Nucleation of superconductivity at a surface in a reversing magnetic field

The linearized Ginzburg–Landau operator H = −∂²/∂x² + (−i∂/∂y − A(x))² acts in the continuum half-plane, with ∂ψ/∂x = ½ψ at x = 0. The field B = A′ is −0.5 for 0 < x < 1, 0.5 for 1 < x < 2.5 and 1 for x > 2.5, and A(0) = 0. Enclose E, the bottom of the spectrum.

Bounds are rounded outwards (lower ones down, upper ones up), and the least values of G and the parabolas' minima are rounded down. Gaps come from the printed numbers.

Here A = −½x, ½x − 1 and x − 2.25 in turn. For ψ = e^(iky)f(x), the potential for f is (A − k)², with lowest level E(k).

From above, take f = 8 + 2x − x² on 0 < x < 4, and 0 elsewhere.
x | ∫f² | ∫f′² | ∫Af² | ∫A²f²
0 to 1 | 376/5 | 4/3 | −1171/60 | 2773/420
1 to 2.5 | 16443/160 | 9/2 | −20817/1280 | 127737/17920
2.5 to 4 | 4293/160 | 63/2 | 567/32 | 254097/17920
The best k is ⟨A⟩ ≈ −0.0882, with energy 0.1823 + 0.1363 − 0.0078 + 0.1563 (the last from the boundary), so E ≤ 0.468.

At k = −0.1, for any continuous F, expanding ∫(f′ + Ff)² ≥ 0 bounds E(k) by the least of G = F′ − F² + (A + 0.1)².
x | F | G | least
0 to 0.25 | −0.5 + 0.6x | 0.36 + 0.5x − 0.11x² | 0.360
0.25 to 0.5 | −0.47 + 0.48x | 0.2691 + 0.3512x + 0.0196x² | 0.358
0.5 to 0.75 | −0.43 + 0.4x | 0.2251 + 0.244x + 0.09x² | 0.369
0.75 to 1 | −0.37 + 0.32x | 0.1931 + 0.1368x + 0.1476x² | 0.378
1 to 1.25 | −0.33 + 0.28x | 0.9811 − 0.7152x + 0.1716x² | 0.355
1.25 to 1.5 | −0.43 + 0.36x | 0.9851 − 0.5904x + 0.1204x² | 0.370
1.5 to 1.75 | −0.49 + 0.4x | 0.9699 − 0.508x + 0.09x² | 0.356
1.75 to 2 | −0.63 + 0.48x | 0.8931 − 0.2952x + 0.0196x² | 0.381
2 to 2.25 | −0.71 + 0.52x | 0.8259 − 0.1616x − 0.0204x² | 0.359
2.25 to 2.5 | −0.89 + 0.6x | 0.6179 + 0.168x − 0.11x² | 0.350
2.5 to 2.75 | −0.89 + 0.6x | 4.4304 − 3.232x + 0.64x² | 0.350
2.75 to 3 | −0.89 + 0.6x | 4.4304 − 3.232x + 0.64x² | 0.382
above 3 | −1.79 + 0.9x | 2.3184 − 1.078x + 0.19x² | 0.794
The boundary term has the right sign, as F(0) = −0.5 ≥ −0.5, so E(−0.1) ≥ 0.350, against an uncertified estimate of 0.419.

Outside −3 ≤ k ≤ 2.75, |A − k| ≥ 2.5 for 0 ≤ x ≤ 2.5. Any zero of A − k then has 2.5 magnetic lengths of uniform field on each side. Cut out with Neumann ends, that oscillator starts above 0.98|B|, and the potential is higher everywhere else, so E(k) ≥ 0.98. In between, E(k) − k² is a minimum of functions linear in k, so it's concave and lies above its chords. Fine step potentials bound E(k) at each node:
k | E(k) ≥ | parabola below E back to the last node (rounded) | its minimum
−3 | 8.034 | – | –
−0.6 | 0.601 | k² + 0.5029k + 0.5428 | 0.601 at −0.6
−0.2 | 0.421 | k² + 0.3500k + 0.4510 | 0.421 at −0.2
−0.12 | 0.418 | k² + 0.2825k + 0.4375 | 0.417 at −0.141
0 | 0.431 | k² + 0.2283k + 0.4310 | 0.417 at −0.11
0.4 | 0.598 | k² + 0.0175k + 0.4310 | 0.431 at 0
1.3 | 0.953 | k² − 1.3056k + 0.9602 | 0.534 at 0.65
2.75 | 0.999 | k² − 4.0183k + 4.4868 | 0.450 at 2.01
The weakest stretch, −0.2 to −0.12, gives E ≥ 0.417.

Finite elements at k = −0.131 give E ≤ 0.418095. Adding nodes where the bound is weakest, with each E(k) bounded to five places:
nodes | weakest k | lower | gap/max abs(B) | seconds
2 | 0.49 | −4.2 | 4.6 | 0.6
4 | 0.45 | 0.22 | 0.20 | 1
7 | −0.12 | 0.4158 | 0.0023 | 2
9 | −0.13 | 0.418049 | 4.6e-5 | 2
With 9 nodes, the parabolas stay above the unrounded upper bound outside [−0.14, −0.12], so any minimizing k lies there.

At k = −0.131, ⟨x⟩ ≈ 1.36, ⟨(A − k)²⟩ ≈ 0.105 and E″ ≈ 1.5, and the regions hold 0.3729, 0.5337 and 0.0934 of the state (uncertified). The band dips at least 0.581 below the bulk Landau level 1.